Coupled CH₃ and CD₃ tops in 1,1-dimethylhydrazine

In 1,1-dimethylhydrazine (SMILES CN(C)N), with the dihedral (lone pair)–N–N–(lone pair) near 180°, top 1 is a CH₃ on N and top 2 a CD₃ on N. Let φᵢ be top i's angle from the potential's minimum, right-handed about the bond that points out to it. With pᵢ = −i∂/∂φᵢ, yᵢ = 1 − cos 3φᵢ and sᵢ = sin 3φᵢ, the model on the torus is, in cm⁻¹,

H = 5.49p₁² + 2.92p₂² − 0.27p₁p₂ + 829y₁ + 829y₂ + 14y₁y₂ − 97s₁s₂.

The potential was fitted to MP2/def2-TZVP energies of relaxed structures (rms error 10 cm⁻¹), and the kinetic terms come from the moments of inertia; the rounded numbers define H. Each pᵢ is conserved modulo 3. Let E(σ₁,σ₂) be the lowest level with pᵢ ≡ σᵢ, and bound E(0,0), E(1,0), E(0,1), E(1,1) and E(1,−1) well enough to order them. All claims are about this model, not about experiment.

Bounds, including derived ones and the separated tops' levels, are rounded outwards (lower ones down, upper ones up), unless marked ≈. The percentage comes from the printed numbers.

First separate the tops, using −0.27p₁p₂ ≥ −0.135(p₁² + p₂²), 14y₁y₂ ≥ 0 and −97s₁s₂ ≥ −48.5(s₁² + s₂²). Then H ≥ h₁ + h₂, with h₁ = 5.355p₁² + 829y₁ − 48.5s₁² and h₂ = 2.785p₂² + 829y₂ − 48.5s₂². Plane waves with a bounded tail give their two lowest levels from below: h₁ has 130.85 and 388.249 for σ = 0, and 130.85 and 388.249 for σ = ±1; h₂ has 94.78 and 282.206 for σ = 0, and 94.78 and 282.206 for σ = ±1. The sum of the two tops' lowest levels bounds a sector's lowest level. The smaller sum with one top excited, β, bounds its next level.

In every sector the separable bound is 225.63, and β = 413.056.

Against the upper bound E(0,0) ≤ 242.564482 found below, this is 16.9 too low (7.0% of E(0,0), in 400 ms), whereas the product state closest to the last Ritz vector below gives E(0,0) ≤ 242.73, 0.17 higher. Switching on one coupling at a time (uncertified), −0.27p₁p₂ moves the level by −0.033 and leaves a slack of 4.0; 14y₁y₂ moves the level by 0.076 and leaves a slack of 0.077; −97s₁s₂ moves the level by −0.34 and leaves a slack of 13.

In waves with pᵢ = σᵢ + 3kᵢ, the diagonal is the kinetic energy plus 1672, and the elements for a step in (p₁, p₂) are −421.5 for ±(3, 0), −421.5 for ±(0, 3), 27.75 for ±(3, 3) and −20.75 for ±(3, −3). Keep |kᵢ| ≤ M. The Ritz vector's mean and variance, evaluated exactly, go into Temple's inequality with β. In the table it first beats the separable bound at M = 4, where it is 243.837 − 1530.5/(413.056 − 243.837) ≈ 234.79 for E(0,0). Differences between sectors are taken before the levels' bounds are rounded.

M | E(0,0) | E(1,0) − E(0,0) | E(0,1) − E(0,0) | E(1,1) − E(1,−1) | time
1 | no bound | no bound | no bound | no bound | 9 ms
2 | [−93, 304] | [−411, 399] | [−405, 398] | [−424, 425] | 20 ms
3 | [191, 254] | [−65, 62] | [−63, 63] | [−68, 68] | 30 ms
4 | [234.7, 243.9] | [−10, 10] | [−10, 10] | [−11, 11] | 50 ms
5 | [241.74, 242.67] | [−1.0, 1.0] | [−1.2, 1.0] | [−1.3, 1.3] | 80 ms
6 | [242.507, 242.571] | [−0.07, 0.07] | [−0.09, 0.07] | [−0.10, 0.10] | 100 ms
7 | [242.5618, 242.5647] | [−0.0030, 0.0029] | [−0.0045, 0.0031] | [−0.0047, 0.0047] | 200 ms
8 | [242.564396, 242.564487] | [−10×10⁻⁵, 10×10⁻⁵] | [−0.00016, 0.00010] | [−0.00017, 0.00017] | 200 ms
9 | [242.564479, 242.564482] | [−1.8×10⁻⁶, 2.3×10⁻⁶] | [−3.9×10⁻⁶, 2.1×10⁻⁶] | [−4.0×10⁻⁶, 4.0×10⁻⁶] | 400 ms
10 | [242.564481, 242.564482] | [2.45×10⁻⁷, 3.09×10⁻⁷] | [−6.7×10⁻⁸, 3.3×10⁻⁸] | [−7×10⁻⁸, 7×10⁻⁸] | 300 ms
11 | [242.564481, 242.564482] | [2.7658×10⁻⁷, 2.7730×10⁻⁷] | [−8×10⁻¹⁰, 5×10⁻¹⁰] | [−9×10⁻¹⁰, 9×10⁻¹⁰] | 500 ms
12 | [242.564481, 242.564482] | [2.7693×10⁻⁷, 2.7695×10⁻⁷] | [3.6×10⁻¹¹, 4.8×10⁻¹¹] | [−8×10⁻¹², 8×10⁻¹²] | 700 ms
13 | [242.564481, 242.564482] | [2.7694×10⁻⁷, 2.7695×10⁻⁷] | [4.4263×10⁻¹¹, 4.4340×10⁻¹¹] | [−6×10⁻¹⁴, 6×10⁻¹⁴] | 800 ms

The sign of E(1,0) − E(0,0) is fixed at M = 10, the sign of E(0,1) − E(0,0) is fixed at M = 12 and the sign of E(1,1) − E(1,−1) stays open. The splitting E(1,0) − E(0,0) is 8.3024 to 8.3028 kHz. For independent tops the splittings would add; here the mean of E(1,±1) departs from that by an amount in [−8×10⁻¹⁴, 8×10⁻¹⁴].

Gaps and ratios use the printed bounds unless stated. Intermediate decimals and uncertified values are each rounded from full precision. The conclusions use the row M = 13.